Relaxation rate of the East model with a softened constraint

In equilibrium the sites of an infinite chain independently hold 0 or 1, with probabilities 1/9 and 8/9. Site i is redrawn at rate 1 if site i + 1 is 1, and at rate 1/100 otherwise. Bound the generator's gap Δ.

All bounds are rounded outwards (lower ones down, upper ones up). The percentage width comes from the printed bounds, as does the percentage after “at least”, which is rounded down.

Minus the generator is H = Σhᵢ, where hᵢ = g(1 − average over site i), and the rate g depends on the context, which is written with a dot for that site. Comparison with independent sites gives Δ ≥ 1/100.

On 2 free sites (in parentheses) between fixed ones, the nonzero blocks of H are
(00,01,10,11)0: [[16,−8,−8,0], [−1,801,0,−800], [−1,0,9,−8], [0,−100,−1,101]]/900, characteristic polynomial x(100x − 1)(10000x² − 10200x + 189), eigenvalues 0, 1/100, (51 − 6√67)/100, (51 + 6√67)/100
(00,01,10,11)1: [[808,−800,−8,0], [−100,900,0,−800], [−1,0,801,−800], [0,−100,−100,200]]/900, characteristic polynomial x(x − 1)(100x² − 201x + 90), eigenvalues 0, 0.673, 1, 1.34

On 3 free sites, the nonzero blocks of H are
(000,001,010,011,100,101,110,111)0: [[24,−8,−8,0,−8,0,0,0], [−1,809,0,−800,0,−8,0,0], [−1,0,809,−8,0,0,−800,0], [0,−100,−1,901,0,0,0,−800], [−1,0,0,0,17,−8,−8,0], [0,−1,0,0,−1,802,0,−800], [0,0,−100,0,−1,0,109,−8], [0,0,0,−100,0,−100,−1,201]]/900, eigenvalues 0, 1/100, (51 − 6√67)/100, 0.0278, 0.674, …
(000,001,010,011,100,101,110,111)1: [[816,−800,−8,0,−8,0,0,0], [−100,908,0,−800,0,−8,0,0], [−1,0,1601,−800,0,0,−800,0], [0,−100,−100,1000,0,0,0,−800], [−1,0,0,0,809,−800,−8,0], [0,−1,0,0,−100,901,0,−800], [0,0,−100,0,−1,0,901,−800], [0,0,0,−100,0,−100,−100,300]]/900, characteristic polynomial x(x − 1)(100x − 101)(100x² − 201x + 90)(10000x³ − 40200x² + 48389x − 16231), eigenvalues 0, 0.559, 0.673, 1, 101/100, …

A short certificate, checked exactly, is M = 0.7{h₁,h₂} + 0.3{h₂,h₃} + {h₁,h₃} + ΣᵢΣ_P aᵢ(P) g(P) Pᵢ ≥ 0, where h = Σg(P) P, with one projector P for each context:
context | g | a₁, a₂, a₃ | g − Σa
·0 | 1/100 | −0.03, −0.005, 0.002 | 0.043
·1 | 1 | 0.59, 0.3, 0.067 | 0.043
The anticommutators have total weight 1 at each distance up to 2, as in H², and farther terms commute and have products ≥ 0. So the translates of M add up to at most H² − 0.043H, and Δ ≥ 0.043.

Upper bounds. A test function Σₓe^(ikx)uₓ gives Δ ≤ f/S, its Dirichlet form over its variance, per site. Below, [w] is 1 where the string w occurs and 0 elsewhere. For u = [000] at k = 0, f sums probability × rate × |change|² over one direction of each move that contributes: 00(1→0)00 8/59049 × 1/900 × 9; 00(1→0)01 64/59049 × 1/900 × 4; 00(1→0)1 64/6561 × 1/9 × 1; 10(1→0)00 64/59049 × 1/900 × 4; 10(1→0)01 512/59049 × 1/900 × 1; 1(1→0)00 64/6561 × 1/900 × 1. S is the Fourier sum of the covariances at all distances, and both come from unrounded values. The best few distinct bounds from each length of string, with k the best multiple of π/2 or π/3 for each u:
u | mean | covariance at distance 0, 1, … | k | S | f | Δ ≤
[0] | 1/9 | 8/81 | 0 | 8/81 | 178/2025 | 89/100
[00] | 1/81 | 80/6561, 8/6561 | 0 | 32/2187 | 1624/164025 | 203/300
[10] | 8/81 | 584/6561, −64/6561 | π | 712/6561 | 0.0784 | 0.723
[000] | 1/729 | 0.00137, 80/531441, 8/531441 | 0 | 0.001701 | 0.001115 | 0.656
[100] | 8/729 | 0.0109, −64/531441, −64/531441 | π/2 | 0.01109 | 0.008794 | 0.793
[0000] | 1/6561 | 0.000152, 0.0000169, 1.86×10⁻⁶, 1.86×10⁻⁷ | 0 | 0.0001903 | 0.0001256 | 0.661
[00000] | 1/59049 | 0.0000169, 1.88×10⁻⁶, 2.09×10⁻⁷, 2.29×10⁻⁸, … | 0 | 0.00002117 | 0.00001415 | 0.669
[000000] | 1/531441 | 1.88×10⁻⁶, 2.09×10⁻⁷, 2.32×10⁻⁸, 2.58×10⁻⁹, … | 0 | 2.352×10⁻⁶ | 1.593×10⁻⁶ | 0.678
Optimizing u on 2, 3, 7, 9 sites (2, 4, 64, 256 parameters, 0.5 s) gives Δ ≤ 0.634, 0.542, 0.460, 0.454.

Lower bounds. Let εₘ be the least nonzero level of m consecutive terms with the worst fixed boundary. Terms more than 1 apart commute, so their products are ≥ 0, and ‖h‖ ≤ 1. Squaring the block and adding its translates, as Knabe did, then gives Δ ≥ (mεₘ − 1)/(m − 1), which no length below makes positive. More flexibly, a semidefinite program makes Σᵢⱼhᵢhⱼ/(m − |i − j|) − γΣhᵢ/m + Y⊗1 − 1⊗Y ≥ 0 on the block, where Y acts on the excited states of m − 1 terms, within each class of strings that they connect. Over all translates Y cancels and only distant products are missing, so H² ≥ γH and Δ ≥ γ.
m | largest matrix | εₘ ≥ | that boundary | unknowns in Y | γ | seconds
2 | 4 | 1/100 | …0 | 2 | 0.0266 | 0.02
3 | 8 | 1/100 | …0 | 12 | 0.0443 | 0.01
4 | 16 | 1/100 | …0 | 56 | 0.0621 | 0.01
5 | 32 | 1/100 | …0 | 240 | 0.0798 | 0.04
6 | 64 | 1/100 | …0 | 992 | 0.0976 | 0.3
7 | 128 | 0.0099999 | …0 | 4032 | 0.115 | 16
8 | 256 | 0.0099999 | …0 | – | not run | 0.1
9 | 512 | 0.0099999 | …0 | – | not run | 0.6

What mattered at m = 6. Each version of that inequality is limited by a worst block state (uncertified), whose products at distance 0, 1, … add up to about the best γ, in units of its energy. With Y = 0 it has ≈0, ≈0, ≈0, ≈0, ≈0, 100% of its energy on successive terms, whereas Y forces equal shares.
version | % of its energy in the leading contexts | products by distance | γ
Y = 0 | ·0: 100 | 0.0100, ≈0, ≈0, ≈0, ≈0, ≈0 | 0.00999
no products beyond distance 1 | ·0: 100, the rest: <1 | 0.0115, 0.0152 | 0.0266
full | ·0: 100, the rest: <1 | 0.0116, 0.0150, 0.0177, 0.0177, 0.0177, 0.0177 | 0.0976

So 0.115 ≤ Δ ≤ 0.454, a width of 75% of the upper bound. The level ε₉ ≤ 0.0100001, with ≈0, ≈0, ≈0, ≈0, ≈0, ≈0, ≈0, ≈0, 100% of its energy on successive terms, lies at least 91% below Δ: the ends put it inside the bulk gap.